C₂¹¹⁺ at a bond length of 0.3, lowest σu state: a moment bootstrap for the energy, and which identities to add

An electron moves around two fixed nuclei on the z axis: A, of charge 6, at z = −0.15, and B, of charge 6, at z = 0.15. Its distances are a from A and b from B. E is the lowest level with angular momentum 0 about the z axis that is odd in z. In atomic units, without the constant Coulomb energy between A and B,
  H = −∇²/2 + V, with V = −6/a − 6/b.
A large variational calculation gives E ≈ −23.4803 (computed), and the continuum for this symmetry starts at 0. The task is to prove a lower bound without a basis set.

The configurations are |a − b| ≤ 0.3 ≤ a + b. Let c = (a² + b² − 0.09)/(2ab), the cosine of the angle between the directions to A and B. Also z = (a² − b²)/0.6. The lowest state is unique and has no nodes beyond those that its symmetry forces, so it is χ times a function of a and b that is symmetric in a and b, where χ = z. As ∇²χ = 0, ∇²(χf) = χΔf, where Δf = ∇²f + 2∇χ·∇f/χ. Then
  |∇a|² = 1, |∇b|² = 1, ∇a·∇b = c, Δa = 3/(10az) + 4/a, Δb = 4/b − 3/(10bz).

Let ψ be the lowest state, ⟨X⟩ the mean of X with weight |ψ|², and g = ∇ ln(ψ/χ). For any function f, ⟨f(H − E)⟩ = 0, which after integrating by parts reads
  ⟨f|g|²/2 + f(V − E) − Δf/4⟩ = 0.
For any vector field Y, integrating by parts gives
  ⟨Y·g + div Y/2⟩ = 0,
where div includes the weight |χ|², so that div(h∇v) = ∇h·∇v + hΔv. Here Y and ∇f must stay bounded near the charges, have no jumps, and grow at most like a power, so that no boundary term is left. The bootstrap keeps a few of these identities, forgets that they come from a wave function, and allows any probability distribution of the configuration and of g that satisfies them. The bound is the lowest energy of any allowed distribution. An identity that this distribution already satisfies can't improve it alone. One that it violates may not either, if other distributions tie with it. To prove a bound, add the identities with multipliers, so that f and Y become sums. Completing the square in g gives
  ⟨f(V − E) − Δf/4 + div Y/2 − |Y|²/(2f)⟩ ≤ 0, provided that f ≥ 0.
So if the function in these brackets is nowhere negative with E₀ in place of E, then (E − E₀)⟨f⟩ ≥ 0, and E ≥ E₀. “Proved” means that this was verified rigorously for all configurations by Bernstein subdivision. Proved bounds are rounded down, and the gaps and their percentages come from the bounds and E as printed. Limits are for ε → 0⁺, and a vanishing probability can still add to a mean that is large there. The distributions are rounded, so they meet even the kept identities only to within about 3% of their terms.

Each round scans a list of 16 simple identities for single additions, taking each f with its matching Y. It also looks for groups, by adding all the identities up to some degree and, if they gain, dropping the least useful in turn. It sets aside additions that gain too little, are numerically doubtful, or would bring more than 6 new identities or 17 in all. Of the rest it keeps the one with the largest estimate of ln(old gap/new gap)/(n + 1), even if another has a better bound. Here n is the number of identities added, and the gap is to the computed E. Any other additions shown are picked afterwards, and only if their bounds are worse and don't nearly tie. The tests on the distributions also come afterwards, and play no part in the choice.

Start with (1) and (2):
  (1) f = 1: ⟨|g|²⟩/2 − 6⟨1/a⟩ − 6⟨1/b⟩ − E = 0.
  (2) Y = ∇a + ∇b: ⟨∇a·g⟩ + ⟨∇b·g⟩ + 3⟨1/(az)⟩/20 − 3⟨1/(bz)⟩/20 + 2⟨1/a⟩ + 2⟨1/b⟩ = 0.
With f = 1 and Y = 6∇a + 6∇b, E ≥ −72 is proved, which leaves a gap of 49 to the computed E.
The allowed distribution with the lowest energy is about this one (computed), which no wave function has:
  probability 1 at a = 1/ε + 0.3, b = 1/ε (far away, on the axis, on the side of B), with g = −6∇a − 6∇b
  probability 24ε at a = 0.3 + ε, b = ε (at B), with g = −6∇a − 6∇b

Round 1. Some of the candidate identities, tested on this distribution with E = −72:
  (3) f = a + b: ⟨(a + b)|g|²⟩/2 − 3⟨1/(az)⟩/40 + 3⟨1/(bz)⟩/40 − ⟨1/a⟩ − ⟨1/b⟩ − 12 − 6⟨a/b⟩ − 6⟨b/a⟩ − E⟨a + b⟩ = 0.
    Here the left side tends to +∞.
  (4) f = ab: ⟨ab|g|²⟩/2 + 3⟨a/(bz)⟩/40 − 3⟨b/(az)⟩/40 − ⟨a/b⟩ − ⟨b/a⟩ − 6⟨a⟩ − 6⟨b⟩ − ⟨c⟩/2 − E⟨ab⟩ = 0.
    Here the left side tends to +∞.
  (5) Y = ab∇a + ab∇b: ⟨ab∇a·g⟩ + ⟨ab∇b·g⟩ − 3⟨a/z⟩/20 + 3⟨b/z⟩/20 + ⟨a(5 + c)⟩/2 + ⟨b(5 + c)⟩/2 = 0.
    Here the left side tends to −∞.
  (6) Y = a∇b + b∇a: ⟨b∇a·g⟩ + ⟨a∇b·g⟩ − 3⟨a/(bz)⟩/20 + 3⟨b/(az)⟩/20 + 2⟨a/b⟩ + 2⟨b/a⟩ + ⟨c⟩ = 0.
    Here the left side tends to −∞.
Adding identities to those kept so far would give (computed):
  (4) and (5): E ≥ −35
  (3) and (6): E ≥ −26
Keep (3) and (6). Leaving one of them out would give, for example (computed):
  (3) alone: E ≥ −31
With f = 1 + 2.3a + 2.3b and Y = (8.7 + 9b)∇a + (8.7 + 9a)∇b, E ≥ −26.2 is proved, which leaves a gap of 2.7.
The allowed distribution with the lowest energy is about this one (computed), which no wave function has:
  probability 0.8 at a = 0.49, b = 0.19 (on the axis, on the side of B), with g = −4.06∇a − 5.11∇b
  probability 0.2 at a = 0.24, b = 0.06 (between A and B, on the side of B), with g = −5.47∇a − 6.43∇b

Round 2. Some of the candidate identities, tested on this distribution with E = −26.2:
  (7) f = a² + b²: ⟨(a² + b²)|g|²⟩/2 − 5 − 6⟨a²/b⟩ − 6⟨a⟩ − 6⟨b²/a⟩ − 6⟨b⟩ − E⟨a² + b²⟩ = 0.
    Here the left side is 9.30 − 5.00 − 7.22 − 2.64 − 0.37 − 0.98 + 6.11 ≈ −0.80.
  (4) as above.
    Here the left side is 3.13 + 1.12 − 0.11 − 2.86 − 0.36 − 2.64 − 0.98 − 0.30 + 2.03 ≈ −0.97.
  (8) f = a²b + ab²: ⟨(a²b + ab²)|g|²⟩/2 + 3⟨a²/(bz)⟩/40 + 3⟨a/z⟩/20 − 3⟨b²/(az)⟩/40 − 3⟨b/z⟩/20 − ⟨a²/b⟩ − 5⟨a⟩/2 − ⟨b²/a⟩ − 5⟨b⟩/2 − 6⟨a²⟩ − 12⟨ab⟩ − ⟨ac⟩ − 6⟨b²⟩ − ⟨bc⟩ − E⟨a²b + ab²⟩ = 0.
    Here the left side is 2.13 + 0.38 + 0.25 − 0.02 − 0.09 − 1.20 − 1.10 − 0.06 − 0.41 − 1.22 − 0.93 − 0.34 − 0.18 − 0.14 + 1.35 ≈ −1.58.
  (9) f = a³ + b³: ⟨(a³ + b³)|g|²⟩/2 − 9⟨a/z⟩/40 + 9⟨b/z⟩/40 − 9⟨a⟩/2 − 9⟨b⟩/2 − 6⟨a³/b⟩ − 6⟨a²⟩ − 6⟨b³/a⟩ − 6⟨b²⟩ − E⟨a³ + b³⟩ = 0.
    Here the left side is 4.19 − 0.38 + 0.13 − 1.98 − 0.74 − 3.25 − 1.22 − 0.07 − 0.18 + 2.68 ≈ −0.82.
  (10) Y = a³∇b + b³∇a: ⟨b³∇a·g⟩ + ⟨a³∇b·g⟩ − 3⟨a³/(bz)⟩/20 + 3⟨b³/(az)⟩/20 + 2⟨a³/b⟩ + 2⟨b³/a⟩ + 3⟨a²c⟩/2 + 3⟨b²c⟩/2 = 0.
    Here the left side is −0.05 − 0.87 − 0.30 + 0.005 + 1.08 + 0.02 + 0.27 + 0.04 ≈ 0.20.
  (11) Y = a³∇a + b³∇b: ⟨a³∇a·g⟩ + ⟨b³∇b·g⟩ + 3⟨a²/z⟩/20 − 3⟨b²/z⟩/20 + 7⟨a²⟩/2 + 7⟨b²⟩/2 = 0.
    Here the left side is −0.860 − 0.050 + 0.104 − 0.014 + 0.713 + 0.104 ≈ −0.003.
  (5) as above.
    Here the left side is −0.68 − 0.69 − 0.25 + 0.09 + 1.27 + 0.48 ≈ 0.22.
  (12) Y = a∇a + b∇b: ⟨a∇a·g⟩ + ⟨b∇b·g⟩ + 5 = 0.
    Here the left side is −3.55 − 1.41 + 5.00 ≈ 0.04.
  (13) Y = a²∇b + b²∇a: ⟨b²∇a·g⟩ + ⟨a²∇b·g⟩ − 3⟨a²/(bz)⟩/20 + 3⟨b²/(az)⟩/20 + 2⟨a²/b⟩ + 2⟨b²/a⟩ + ⟨ac⟩ + ⟨bc⟩ = 0.
    Here the left side is −0.26 − 1.77 − 0.77 + 0.03 + 2.41 + 0.12 + 0.34 + 0.14 ≈ 0.24.
  (14) Y = a²∇a + b²∇b: ⟨a²∇a·g⟩ + ⟨b²∇b·g⟩ + 3⟨a/z⟩/20 − 3⟨b/z⟩/20 + 3⟨a⟩ + 3⟨b⟩ = 0.
    Here the left side is −1.75 − 0.27 + 0.25 − 0.09 + 1.32 + 0.49 ≈ −0.05.
Adding identities to those kept so far would give (computed):
  (9), (10) and (11): E ≥ −25.49
  (4) and (5): no gain (meaning under about 1% of what is left to gain)
  (12): E ≥ −26.03
  (4), (7), (8) and (9): E ≥ −24.15
  (7), (13) and (14): E ≥ −25.53
Keep (4), (7), (8) and (9). Leaving one of them out would give, for example (computed):
  (4), (7) and (8) alone: E ≥ −24.22
  (4), (7) and (9) alone: E ≥ −24.51
With f = 1 + 16.07a + 16.07b − 2.3a² − 38ab − 2.3b² − 1.6a³ + 15a²b + 15ab² − 1.6b³ and Y = (30.62 + 19.4b)∇a + (30.62 + 19.4a)∇b, E ≥ −24.18 is proved, which leaves a gap of 0.70.

Round 3. Adding identities to those kept so far would give (computed):
  (12): E ≥ −24.02
  (14): E ≥ −23.94
  (13): E ≥ −24.11
Keep (14). With f = 1 + 14.03a + 14.03b − 8a² − 26ab − 8b² − 0.8a³ + 12a²b + 12ab² − 0.8b³ and Y = (26.06 + 14.8b − 20a²)∇a + (26.06 + 14.8a − 20b²)∇b, E ≥ −23.96 is proved, which leaves a gap of 0.48.
One more round was tried, but did not end in a better proved bound.

With 9 identities, the gap is 0.99% of the first one, and 2.0% of the binding energy.